Energy bounds for the spin-½ Heisenberg chain with random bonds

An infinite chain has spins Sₙ of length ½ (ħ = 1). A bond of type A adds Sₙ·Sₙ₊₁ to H, and one of type B adds 0.5 Sₙ·Sₙ₊₁. Each bond is independently A with probability 1/2. Bound the ground-state energy per site, e.

Bounds are rounded outwards (lower ones down, upper ones up). Gaps and percentages come from the printed numbers.

Share each term equally among the windows of three spins that hold it. H is the sum of the windows' operators, so e is at least the mean of their lowest levels.

bonds | frequency | operator | lowest level
AA | 1/4 | 0.5 S₁·S₂ + 0.5 S₂·S₃ | −0.5
AB | 1/4 | 0.5 S₁·S₂ + 0.25 S₂·S₃ | −(3 + 2√3)/16 ≈ −0.40401
BA | 1/4 | 0.25 S₁·S₂ + 0.5 S₂·S₃ | −(3 + 2√3)/16 ≈ −0.40401
BB | 1/4 | 0.25 S₁·S₂ + 0.25 S₂·S₃ | −0.25

So e ≥ −0.3896.

On four spins equal shares give −0.4103. Shares may depend on the word, if they still add up along the chain. These optimized and rounded ones do better:

bonds | frequency | operator | lowest level
AAA | 1/8 | 0.3 S₁·S₂ + 0.4 S₂·S₃ + 0.3 S₃·S₄ | −(5 + 2√7)/20 ≈ −0.5146
AAB | 1/8 | 0.3 S₁·S₂ + 0.55 S₂·S₃ + 0.15 S₃·S₄ | −(10 + √103)/40 ≈ −0.5037
ABA | 1/8 | 0.15 S₁·S₂ + 0.2 S₂·S₃ + 0.15 S₃·S₄ | −(5 + 2√7)/40 ≈ −0.2573
ABB | 1/8 | 0.15 S₁·S₂ + 0.25 S₂·S₃ + 0.1 S₃·S₄ | −0.25
BAA | 1/8 | 0.15 S₁·S₂ + 0.55 S₂·S₃ + 0.3 S₃·S₄ | −(10 + √103)/40 ≈ −0.5037
BAB | 1/8 | 0.15 S₁·S₂ + 0.7 S₂·S₃ + 0.15 S₃·S₄ | −(5 + √37)/20 ≈ −0.5541
BBA | 1/8 | 0.1 S₁·S₂ + 0.25 S₂·S₃ + 0.15 S₃·S₄ | −0.25
BBB | 1/8 | 0.1 S₁·S₂ + 0.3 S₂·S₃ + 0.1 S₃·S₄ | −(5 + 2√7)/40 ≈ −0.2573

So e ≥ −0.3864.

From above, cut the chain into blocks in symmetrized ground states, so that cut bonds average to zero. For example, open blocks have ground energies −0.750 for A, −0.375 for B, −1.616 for AAA, −1.286 for AAB, −1.526 for ABA, −1.161 for ABB, −1.000 for BAB and −0.808 for BBB. Cuts chosen from left to right, each after seeing the bonds of the longest allowed block and the next bond, give e ≤ −0.291 for blocks of up to 2 spins, −0.322 for 4, −0.333 for 6, −0.337 for 8 and −0.340 for 10.

In the optimized lower bounds below, each window may pass to the next any operator on their common spins, which can beat the shares printed above. A gap is the distance to −0.340, as a fraction of |e| ≈ 0.340.

spins | words | equal shares | gap | optimized | gap | time
3 | 4 | −0.3896 | 15% | −0.3896 | 15% | 0.1 s
4 | 8 | −0.4103 | 21% | −0.385 | 13% | 0.3 s
5 | 16 | −0.375 | 10% | −0.363 | 6.8% | 0.9 s
6 | 32 | −0.383 | 13% | −0.361 | 6.2% | 4 s
7 | 64 | −0.368 | 8.2% | −0.355 | 4.4% | 21 s

Hence −0.355 ≤ e ≤ −0.340. The lower bound comes from the optimized windows of seven spins in this table, by a separate certificate that is not printed. As an uncertified estimate, a matrix-product state on a typical sample of 1500 bonds has −0.347 per site, which suggests that roughly 47% of this gap is the upper bound's.